Sums of squares for the gap of a 5-state chain with a matrix-product ground state

On an infinite chain with the states |0⟩, |1⟩, |2⟩, |3⟩, |4⟩, Ω has amplitudes ⋯A(s₁)A(s₂)⋯, where
A(0) = [[0,0,0], [2,0,0], [0,1,0]]
A(1) = [[0,0,0], [0,0,0], [2,0,0]]
A(2) = [[0,0,1], [0,0,0], [0,0,0]]
A(3) = [[0,0,0], [0,1,0], [0,0,1]]
A(4) = [[0,1,0], [0,0,1], [0,0,0]]
In H = Σhᵢ, each h = P₁ + 2P₂ + 2P₃ + 2P₄ + P₅ + 2P₆ acts on 2 adjacent sites. The P's project on the spans of these orthogonal vectors (squared norms in brackets):
P₁: φ₁ = |01⟩ (1); φ₂ = |10⟩ (1); φ₃ = |11⟩ (1); φ₄ = |13⟩ (1); φ₅ = |22⟩ (1); φ₆ = |24⟩ (1); φ₇ = |32⟩ (1); φ₈ = |42⟩ (1)
P₂: φ₉ = |00⟩ − |31⟩ (2)
P₃: φ₁₀ = |20⟩ + |34⟩ − |43⟩ (3); φ₁₁ = 3|02⟩ + 2|20⟩ − 4|34⟩ − 2|43⟩ (33)
P₄: φ₁₂ = |03⟩ − |30⟩ + |41⟩ (3); φ₁₃ = 4|03⟩ − 3|14⟩ + 2|30⟩ − 2|41⟩ (33)
P₅: φ₁₄ = |04⟩ + |21⟩ − |33⟩ − |40⟩ (4); φ₁₅ = |04⟩ + 2|12⟩ − 3|21⟩ − 5|33⟩ + 3|40⟩ (48)
P₆: φ₁₆ = |23⟩ − |44⟩ (2)
Bound the bulk gap Δ.

All bounds are rounded outwards (lower ones down, upper ones up). The percentage width comes from the printed bounds, as does the percentage after “at least”, which is rounded down.

The entries of A(s₁)A(s₂) give the 2-site states that occur in Ω:
(1,1): 2|21⟩ + 2|40⟩
(1,2): |20⟩ + |43⟩
(1,3): |23⟩ + |44⟩
(2,1): 2|30⟩ + 2|41⟩
(2,2): 2|04⟩ + |33⟩ + |40⟩
(2,3): 2|02⟩ + |34⟩ + |43⟩
(3,1): 2|00⟩ + 2|31⟩
(3,2): |03⟩ + 2|14⟩ + |30⟩
(3,3): |04⟩ + 2|12⟩ + |33⟩
They span 9 of 25 dimensions. Products of length 2 span all 3×3 matrices and 3 sites have exactly 9 zero-energy states. So on any longer stretch those differ only by their end indices, and Ω is the infinite chain's only one.

The transfer map E(X) = ΣA(s)XA(s)ᵀ is [[0,1,1], [4,1,1], [4,1,1]] on X₁₁,X₂₂,X₃₃, [[0,1], [2,1]] on X₁₂,X₂₃ (likewise transposed) and 0 on X₁₃ (likewise transposed). From (x + 2)(x + 1)²x³(x − 2)²(x − 4) = 0 its top eigenvalue is λ = 4, with left eigenvector L = diag(2, 1, 1) and right R = diag(1, 2, 2). The next in modulus is 2, so the correlation length is 1.44.

Upper bound. Superpose, with phases zˣ = e^(ikx), the states in which site x has B in place of A, where B(0) = e₂₁, B(1) = e₃₁, B(2) = 0, B(3) = 0, B(4) = 0 in matrix units eᵢⱼ. A term of H feels only the copies with B under it, and each φ with N ≠ 0 contributes:
φ | N = ⟨φ|BA + zAB⟩ | weight × tr(N†LNR)/‖φ‖²
φ₁₁ | 3e₂₃ | 12/11
φ₁₃ | −3e₃₂ | 12/11
φ₁₄ | e₂₂ | 1/2
φ₁₅ | e₂₂ + 2e₃₃ | 5/24
The sum 763/264, over λ²tr(LR) = 96, is the energy per site: 763/25344 at k = π. Less their component 1/6 along Ω, copies 0,1,2,3 sites apart overlap by 1/18, −1/36, 1/72, −1/144, and the Fourier sum of all overlaps is the squared norm per site, 1/6. So Δ ≤ 0.181. The single mode Σₓe^(ikx)(Oₓ − ⟨O⟩)Ω with O = |1⟩⟨1| and k = π gives 97/144. Optimizing B on 1, 2, 3 sites (36, 180, 900 parameters, 5 s) gives Δ ≤ 0.180, 0.130, 0.125 at k = π.

Lower bounds. Let εₘ be the least nonzero level of m consecutive terms with open ends. Terms more than 1 apart commute, so their products are ≥ 0, and ‖h‖ ≤ 2. Squaring the block and adding its translates, as Knabe did, then gives Δ ≥ (mεₘ − 2)/(m − 1), which no length below makes positive. More flexibly, a semidefinite program makes Σᵢⱼhᵢhⱼ/(m − |i − j|) − γΣhᵢ/m + Y⊗1 − 1⊗Y ≥ 0 on the block, where Y acts on the excited states of m − 1 terms, within each class of strings that they connect. Over all translates Y cancels and only distant products are missing, so H² ≥ γH and Δ ≥ γ.
m | largest matrix | εₘ ≥ | unknowns in Y | γ | seconds
2 | 18 | 0.1940 | 19 | fails (≈ −0.94) | 0.06
3 | 85 | 0.1765 | 719 | 0.0465 | 0.9
4 | 379 | 0.1601 | – | not run | 0.5

What mattered at m = 3. Each version of that inequality is limited by a worst block state (uncertified), whose products at distance 0, 1, … add up to about the best γ, in units of its energy. With Y = 0 it has 22, 56, 22% of its energy on successive terms (averaged over degenerate states), whereas Y forces equal shares.
version | % of its energy in the leading parts of h | products by distance | γ
Y = 0 | P₃: 31, P₄: 31, P₅: 19, P₁: 14, the rest: 5 | 1.673, −2.248, 0.124 | none
no products beyond distance 1 | P₅: 31.9, P₃: 28.6, P₄: 28.6, P₁: 7.9, the rest: 3.0 | 1.602, −2.178 | none
full | P₅: 29, P₃: 27, P₄: 27, P₁: 13, the rest: 4 | 1.5803, −1.7153, 0.1815 | 0.0465
The best trial state puts 7, 1, 29, 29, 33, 1% of its energy in P₁, P₂, P₃, P₄, P₅, P₆.

So 0.0465 ≤ Δ ≤ 0.125, a width of 63% of the upper bound. The level ε₄ exceeds Δ by at least 28%. A ring of 6 sites has gap 0.124 (uncertified).